Valence bonds for a Heisenberg magnet on a graph of six sites and seven bonds

Site i has spin sᵢ and spin vector Sᵢ (ħ = 1). Enclose the lowest level E₀ of total spin 0, for
  (a) H = S₁·S₂ + S₁·S₃ + S₂·S₃ + S₂·S₄ + S₃·S₄ + S₄·S₅ + S₄·S₆, with all spins 1/2
  (b) H = 5S₁·S₂ + 5S₁·S₃ + 3S₂·S₃ + 3S₂·S₄ + 3S₃·S₄ + 2S₄·S₅ + 2S₄·S₆, with all spins 1/2
  (c) H = S₁·S₂ + S₁·S₃ + 2S₂·S₃ + 2S₂·S₄ + 2S₃·S₄ + S₄·S₅ + S₄·S₆, with all spins 1/2
  (d) H = S₁·S₂ + S₁·S₃ + 2S₂·S₃ + 2S₂·S₄ + 2S₃·S₄ + 2S₄·S₅ + 2S₄·S₆, with all spins 1/2

(a) Let (i j) be the singlet ↑ᵢ↓ⱼ − ↓ᵢ↑ⱼ. A basis is a = (1 2)(3 4)(5 6), b = (1 6)(2 3)(4 5), c = (1 2)(3 6)(4 5), d = (1 4)(2 3)(5 6), e = (1 6)(2 5)(3 4). The operator Tᵢⱼ = ½ − 2Sᵢ·Sⱼ is 1 minus the swap, and crossed bonds reduce by (1 3)(2 4) = (1 2)(3 4) + (1 4)(2 3). It turns a, b, c, d, e into
  T₁₂: 2a, −c, 2c, −a, −a
  T₁₃: a + d, b + c, b + c, a + d, −a − b − c − d
  T₂₃: −d, 2b, −b, 2d, −b
  T₂₄: a + d, b + e, −a − b − d − e, a + d, b + e
  T₃₄: 2a, −e, −a, −a, 2e
  T₄₅: −c, 2b, 2c, −b, −b
  T₄₆: a + c, b + d, a + c, b + d, −a − b − c − d
Here H = 7/4 + K/2 with K = −T₁₂ − T₁₃ − T₂₃ − T₂₄ − T₃₄ − T₄₅ − T₄₆, and
  Ka = −7a − d
  Kb = −7b − d
  Kc = a + b − 6c + d + e
  Kd = −5d
  Ke = 3a + 3b + 2c + 2d − 3e

The characteristic polynomial is x⁵ + 28x⁴ + 306x³ + 1620x² + 4109x + 3920 = (x + 5)(x + 7)²(x² + 9x + 16). The factor x² + 9x + 16 first vanishes at −9/2 − √17/2 ≈ −6.56. The lowest root is −7. Hence E₀ = −7/4 = −1.75. The best single pairing, (1 5)(2 3)(4 6), has −3/2, so resonance supplies about 14% of E₀. An eigenvector is −a + b.

(b) Here H = 23/4 + K/2 with K = −5T₁₂ − 5T₁₃ − 3T₂₃ − 3T₂₄ − 3T₃₄ − 2T₄₅ − 2T₄₆, and
  Ka = −26a − 5d
  Kb = −20b − 2d
  Kc = 4a + b − 21c + 3d + 3e
  Kd = −16d
  Ke = 12a + 9b + 7c + 7d − 9e

The characteristic polynomial is x⁵ + 92x⁴ + 3284x³ + 56416x² + 460608x + 1397760 = (x + 16)(x + 20)(x + 26)(x² + 30x + 168). The factor x² + 30x + 168 first vanishes at −15 − √57 ≈ −22.55. The lowest root is −26. Hence E₀ = −29/4 = −7.25. The best single pairing, (1 3)(2 4)(5 6), has −6, so resonance supplies about 17% of E₀. An eigenvector is 2a + d.

(c) Here H = 5/2 + K/2 with K = −T₁₂ − T₁₃ − 2T₂₃ − 2T₂₄ − 2T₃₄ − T₄₅ − T₄₆, and
  Ka = −10a − d
  Kb = −10b − d
  Kc = 3a + 3b − 6c + 2d + 2e
  Kd = −8d
  Ke = 3a + 3b + 2c + 2d − 6e

The characteristic polynomial is x⁵ + 40x⁴ + 628x³ + 4816x² + 17920x + 25600 = (x + 4)(x + 8)²(x + 10)². The lowest root is −10. Hence E₀ = −5/2 = −2.5. The best single pairing, (1 5)(2 3)(4 6), has −9/4, so resonance supplies about 10% of E₀. An eigenvector is −a + b.

(d) Here H = 3 + K/2 with K = −T₁₂ − T₁₃ − 2T₂₃ − 2T₂₄ − 2T₃₄ − 2T₄₅ − 2T₄₆, and
  Ka = −11a − d
  Kb = −13b − 2d
  Kc = 2a + 3b − 9c + 2d + 2e
  Kd = −9d
  Ke = 4a + 5b + 3c + 3d − 6e

The characteristic polynomial is x⁵ + 48x⁴ + 902x³ + 8256x² + 36537x + 61776 = (x + 9)(x + 11)(x + 13)(x² + 15x + 48). The factor x² + 15x + 48 first vanishes at −15/2 − √33/2 ≈ −10.37. The lowest root is −13. Hence E₀ = −7/2 = −3.5. The best single pairing, (1 5)(2 3)(4 6), has −3, so resonance supplies about 14% of E₀. An eigenvector is 2b + d.